Two electrons in a prolate quantum dot

Two electrons in a trap with frequencies 2.5, 2.5 and 1 have the relative Hamiltonian H = p² + ¼[6.25(x² + y²) + z²] + λ/r on ℝ³, in oscillator units, with λ = 9. E₁ ≤ E₂ ≤ … are its singlet levels that are odd in z, with angular momentum 3 about that axis.

Bounds, including ρ, are rounded outwards (lower ones down, upper ones up). Gaps come from the printed numbers.

At λ = 0, the levels (i + ½) + 2.5(j + 1), with i odd and j = 3, 5, …, begin with 11.5 at (1, 3), 13.5 at (3, 3), 15.5 at (5, 3), 16.5 at (1, 5), 17.5 at (7, 3), 18.5 at (3, 5) and 19.5 at (9, 3). The tangent 9/r ≥ 13.5/2.96 − 4.5r²/2.96³ takes 0.6941 off each squared trap frequency, leaving modes 0.5531 and 2.3571. So E₁ ≥ 14.818 from 4.5608 + 1.5 × 0.5531 + 4 × 2.3571 and E₂ ≥ 15.925 from 4.5608 + 3.5 × 0.5531 + 4 × 2.3571.

Trial functions are rᵏ Y(l, m = 3) exp(−0.4r²), with θ the angle from the z axis and |l| ≤ k ≤ D. H sends rᵏ to [l(l + 1) − k(k + 1)]rᵏ⁻² + λrᵏ⁻¹ + (1.6k + 2.4)rᵏ + (0.9225 − 1.3125 cos²θ)rᵏ⁺², and between l = 4, 6 and 8, cos²θ has diagonal 3/11, 13/33, 25/57 and couplings √(48/1573) and √(88/1989).

Levels rise with λ, and if Eₙ₊₁ ≥ ρ, a state with mean η < ρ and variance σ² proves Eₙ ≥ η − σ²/(ρ − η). So start from E₇ ≥ 19.5, and raise λ while the Ritz value of E₆ (D = 28) stays under that.
λ | Ritz values just below η | η − σ²/(ρ − η) | from here on
2.75 | 14.48, 16.38, 17.59, 18.30 | 19.4264 − (9.7×10⁻⁶)/(19.5 − 19.4264) | E₆ ≥ 19.426
6.5 | 14.17, 15.79, 17.55, 19.00 | 19.3838 − 0.00035/(19.426 − 19.3838) | E₅ ≥ 19.375
7.25 | 14.46, 16.05, 17.78 | 19.2758 − (7.5×10⁻⁶)/(19.375 − 19.2758) | E₄ ≥ 19.275

At λ = 9, take ρ = 19.275. On the lowest three Ritz vectors, each negative eigenvalue μ of H − ρ against (H − ρ)² gives one of Lehmann's lower bounds ρ + 1/μ, from E₃ down. E₁'s gap is relative to its Coulomb shift 3.61.
D | functions | E₃ | E₂ | E₁ | σ² for E₁ | gap | time
6 | 4 | [15.56, 21.52] | [12.24, 18.50] | ≤ 15.502 | 1.7 | – | 8 ms
8 | 9 | [16.18, 20.43] | [14.90, 17.34] | ≤ 15.221 | 0.72 | – | 9 ms
12 | 25 | [16.82, 18.75] | [15.13, 16.72] | [14.28, 15.12] | 0.062 | 23% | 20 ms
16 | 49 | [17.87, 18.36] | [16.617, 16.642] | [15.10607, 15.10663] | 0.0020 | 0.016% | 30 ms
24 | 121 | [18.3137, 18.3149] | [16.638453, 16.638466] | [15.10651832, 15.10651844] | 4.8×10⁻⁷ | 3.3×10⁻⁶% | 80 ms
32 | 225 | [18.31484895, 18.31484929] | [16.638464252, 16.638464255] | [15.106518422, 15.106518423] | 4.0×10⁻¹¹ | 2.8×10⁻⁸% | 0.17 s
For E₁ alone, ρ = 15.925 would have served too. E₁'s trial state has weights 0.5535, 0.3262, 0.0968, 0.0198, 0.0032, 0.0004 in l = 4, 6, 8, 10, 12, 14, and under 0.0001 in each other l.